Effective mass along ∇z from the ground state's density, in a base-centred monoclinic lattice with space group Cc

In the infinite continuum, H = −∇² + (∇²√ρ)/√ρ has ground state √ρ, where

ρ = 1 − 0.4 C₁ + 0.3 C₂ + 0.3 C₃
C₁ = cos x cos y
C₂ = sin(x − z) sin y
C₃ = sin 2x

The coordinates are the phases of the reciprocal basis vectors, in which ∇² = ∂x² + 0.5∂x∂z + 0.75∂y² + 2∂z². For small k along ∇z the lowest band is φ|k|². Bound φ = m/m*, which is also a mean-field condensate's superfluid fraction at this density.

Bounds are rounded outwards (lower ones down, upper ones up). Percentages come from the printed numbers.

For periodic u, the state √ρ exp(iκ(z + u)) has energy κ²J, where J = ⟨ρ|∇(z + u)|²⟩ is a mean over the cell. The best u is exact to order κ², so φ = min J/2. Subdividing the cell proves 0.27 ≤ ρ ≤ 1.73, so φ ≥ 0.27. By Cauchy–Schwarz, any conserved current also gives a lower bound. A uniform one gives φ ≥ 1/⟨1/ρ⟩ ≥ 0.86. At fixed z, ρ averages to 1, so no u(z) improves on φ ≤ 1.

Any u has a residual r = ∇·ρ∇(z + u), and correcting it would lower J by exactly ⟨r (−∇·ρ∇)⁻¹ r⟩. Replacing ρ there by its extremes puts the minimum between J − R/0.27 and J − R/1.73, where R = ⟨r (−∇²)⁻¹ r⟩. These 14 waves are needed, with −∇²f = tf:

wave | t | mean square
f₁ = sin x cos y | 1.75 | 1/4
f₂ = cos(x − z) sin y | 3.25 | 1/4
f₃ = cos 2x | 4 | 1/2
f₄ = cos x cos y | 1.75 | 1/4
f₅ = sin 2x | 4 | 1/2
f₆ = sin(x + z) sin y | 4.25 | 1/4
f₇ = sin 2y cos z | 5 | 1/4
f₈ = sin 2x cos 2y | 7 | 1/4
f₉ = cos(2x − z) sin 2y | 8 | 1/4
f₁₀ = cos 3x cos y | 9.75 | 1/4
f₁₁ = sin(2x − 2z) | 10 | 1/2
f₁₂ = sin(3x − z) sin y | 10.25 | 1/4
f₁₃ = sin(2x − 2z) cos 2y | 13 | 1/4
f₁₄ = sin 4x | 16 | 1/2

∇z·∇C₁ = −0.25 f₁, ∇z·∇C₂ = −1.75 f₂ and ∇z·∇C₃ = 0.5 f₃. So u = 0 has r = 0.1 f₁ − 0.525 f₂ + 0.15 f₃ and R = 0.1²×(1/4)/1.75 + 0.525²×(1/4)/3.25 + 0.15²×(1/2)/4 ≈ 0.02544, giving 0.952 ≤ φ ≤ 0.993. Next vary u in f₁, f₂ and f₃.

−∇·(C₁∇f₁) = (1/2) f₅ + (7/8) f₈
−∇·(C₂∇f₁) = (7/16) f₇ − (13/16) f₉
−∇·(C₃∇f₁) = −(1/8) f₄ − (15/8) f₁₀
−∇·(C₁∇f₂) = (13/16) f₇ + (19/16) f₉
−∇·(C₂∇f₂) = (5/4) f₁₁ − (13/8) f₁₃
−∇·(C₃∇f₂) = (7/8) f₆ + (19/8) f₁₂
−∇·(C₁∇f₃) = f₄ + 3 f₁₀
−∇·(C₂∇f₃) = −(5/4) f₆ + (11/4) f₁₂
−∇·(C₃∇f₃) = 4 f₁₄

With coefficients c₁, c₂ and c₃, J = 2 − 0.05 c₁ + 0.2625 c₂ − 0.15 c₃ + 0.4375 c₁² + 0.8125 c₂² + 2 c₃². Near its minimum, u = 0.06 f₁ − 0.16 f₂ + 0.04 f₃ has J ≈ 1.97458 and
r = −0.005 f₁ − 0.005 f₂ − 0.01 f₃ + 0.01825 f₄ + 0.012 f₅ + 0.057 f₆ − 0.059875 f₇ + 0.021 f₈ − 0.061375 f₉ + 0.08175 f₁₀ + 0.06 f₁₁ + 0.081 f₁₂ − 0.078 f₁₃ − 0.048 f₁₄.
Then R ≈ 0.00129 (its largest parts being 15% from f₆, 14% from f₁₁ and 14% from f₇), so 0.9849 ≤ φ ≤ 0.9870. The best u has the symmetry of ∇z·∇ρ, and all such waves up to a cutoff give:

symmetrized waves in u | J/2 ≤ | φ ≥ | φ ≤ | width/(1 − φ) | time
7 with t ≤ 4 | 0.9873 | 0.9850 | 0.9870 | 15% | 1 ms
19 with t ≤ 8 | 0.9870 | 0.9855 | 0.9868 | 9.7% | 1 ms
46 with t ≤ 14 | 0.98663 | 0.98636 | 0.98659 | 1.7% | 6 ms
104 with t ≤ 24.25 | 0.986552 | 0.986512 | 0.986546 | 0.25% | 3 ms
231 with t ≤ 41 | 0.9865392 | 0.9865362 | 0.9865387 | 0.019% | 7 ms
462 with t ≤ 66.25 | 0.98653820 | 0.98653789 | 0.98653815 | 0.0019% | 22 ms

So 1.01364554 ≤ m*/m ≤ 1.01364582. Second order in ρ − 1 gives 1 − 0.02544/2, which is provably too high, by about 5.5% of 1 − φ. Along ∇x, φ lies in [0.9211, 0.9212], so that direction is heavier. Along ∇y, φ lies in [0.9763, 0.9764], so that direction is heavier.

Changing the modulation gives:

ρ | second order | certified φ
1 − 0.2 C₁ + 0.15 C₂ + 0.15 C₃ | 0.9968 | [0.9967, 0.9968]
1 + 0.3 C₂ + 0.3 C₃ | 0.9880 | [0.9875, 0.9876]
1 − 0.4 C₁ + 0.3 C₃ | 0.9979 | [0.9977, 0.9978]
1 − 0.4 C₁ + 0.3 C₂ | 0.9887 | [0.9883, 0.9884]